Temple and Lehmann bounds for a harmonic trap with a Gaussian plug in two dimensions, |m| = 1

In the continuum in two dimensions, H = −½∇² + V(r) (ħ = 1, unit mass), with V(r) = r²/2 + 5e^(−0.5r²). Bound the lowest level E with |m| = 1, using N-term polynomials in r times r^(3/2) e^(−1.25r) or in r² times r^(3/2) e^(−0.25r²) as reduced radial functions. Errors are relative to the kinetic energy.

Bounds are rounded outwards (lower ones down, upper ones up), and Temple's parameter ρ is rounded down. Errors and the gap come from the printed numbers.

Temple's bound, E ≥ ⟨H⟩ − σ²/(ρ − ⟨H⟩) with σ² = ⟨H²⟩ − ⟨H⟩², follows from (H − E)(H − ρ) ≥ 0. It needs a ρ above ⟨H⟩ and no higher than the rest of this sector's spectrum. Interval arithmetic shows V ≥ 1.408 + 0.3003125r². That harmonic potential, a constant plus ½[b²r²] with b = 0.775, adds ½[b(4n + 4)] to that constant for n nodes. It therefore has its second level at 1.408 + ½[0.775·8] ≈ 4.5080, so take ρ = 4.508. For reference, node counting gives 3.622500 < E < 3.622501, with a kinetic energy near 0.603. The tables give the N-term Ritz upper bound, that state's variance and Temple bound, and Lehmann's lower bound. Brackets give errors from the middle of the node count's interval.

For u = r^(3/2) e^(−1.25r), Hu/u = 1.875/r − 0.78125 + 0.5r² + 5e^(−0.5r²). ⟨1/r⟩ = 5/6 ≈ 0.833333, ⟨r²⟩ = 3.2 and ⟨e^(−0.5r²)⟩ ≈ 0.375126, so ⟨H⟩ ≈ 4.25688. The square is 3.515625/r² − 2.9296875/r + 0.6103515625 + 1.875r − 0.78125r² + 0.25r⁴ + 18.75e^(−0.5r²)/r − 7.8125e^(−0.5r²) + 5r²e^(−0.5r²) + 25e^(−r²), so ⟨H²⟩ ≈ 3.662 − 2.441 + 0.610 + 3.000 − 2.500 + 5.376 + 8.352 − 2.931 + 2.521 + 5.433 ≈ 21.082 and σ² ≈ 2.961. Temple subtracts 2.961/0.2511 ≈ 11.79.
With u normalized and ru added, the matrices of 1, H and H² are S ≈ [[1, 1.6], [1.6, 3.2]], H ≈ [[4.25688, 6.45777], [6.45777, 14.2726]] and G ≈ [[21.082, 29.3516], [29.3516, 78.8822]]. From the unrounded entries, Ritz's equation is λ² − 11.2965λ + 29.7717 ≈ 0. Lehmann's bound, the best Temple bound in the span, is the root below ρ of det(G − ρH − λ(H − ρS)), here λ² − 6.73162λ − 51.6405 ≈ 0.
N | Ritz | its σ² | its Temple bound | Lehmann
1 | 4.257 (105%) | 2.96 | −7.6 (1860%) | −7.6 (1860%)
2 | 4.189 (94%) | 2.81 | −4.62 (1370%) | −4.57 (1360%)
3 | 3.7951 (29%) | 1.557 | 1.61 (334%) | 2.36 (209%)
4 | 3.762 (23%) | 1.405 | 1.87 (291%) | 2.666 (159%)
6 | 3.663 (6.7%) | 0.6826 | 2.855 (127%) | 3.300 (53%)
8 | 3.647 (4.1%) | 0.518 | 3.045 (96%) | 3.408 (36%)
At N = 8 (2.3 s), the Ritz state's innermost 1% of probability carries 56% of σ², and its outermost 1% carries 30%.

For u = r^(3/2) e^(−0.25r²), Hu/u = 1 + 0.375r² + 5e^(−0.5r²). ⟨r²⟩ = 4 and ⟨e^(−0.5r²)⟩ = 1/4 = 0.25, so ⟨H⟩ ≈ 3.75000. The square is 1 + 0.75r² + 0.140625r⁴ + 10e^(−0.5r²) + 3.75r²e^(−0.5r²) + 25e^(−r²), so ⟨H²⟩ ≈ 1.00000 + 3.00000 + 3.37500 + 2.50000 + 1.87500 + 2.77778 ≈ 14.52778 and σ² ≈ 0.46528. Temple subtracts 0.46528/0.75800 ≈ 0.6138.
Adding r²u gives S ≈ [[1, 4], [4, 24]], H ≈ [[3.75, 15.5], [15.5, 111.5]] and G ≈ [[14.5278, 63.8287], [63.8287, 573.907]]. From the unrounded entries, Ritz's equation is λ² − 9.68750λ + 22.2344 ≈ 0. Lehmann's is λ² − 10.3713λ + 23.0935 ≈ 0.
N | Ritz | its σ² | its Temple bound | Lehmann
1 | 3.750 (21%) | 0.465 | 3.136 (81%) | 3.136 (81%)
2 | 3.736 (19%) | 0.3927 | 3.227 (66%) | 3.236 (64%)
3 | 3.685 (10%) | 0.309 | 3.309 (52%) | 3.352 (45%)
4 | 3.639 (2.7%) | 0.1174 | 3.503 (20%) | 3.534 (15%)
6 | 3.62306 (0.093%) | 0.00579 | 3.6165 (1.0%) | 3.6169 (0.93%)
8 | 3.62292 (0.070%) | 0.00468 | 3.6176 (0.81%) | 3.6181 (0.73%)
At N = 8 (90 ms), the Ritz state's innermost 1% of probability carries 24% of σ², and its outermost 1% carries 35%. The node count's ρ = 5.4 would take Lehmann's bound to 3.6208 (0.28%).

With ρ = 4.508, the tables give at best 3.6181 ≤ E ≤ 3.62292, a gap of 0.80%.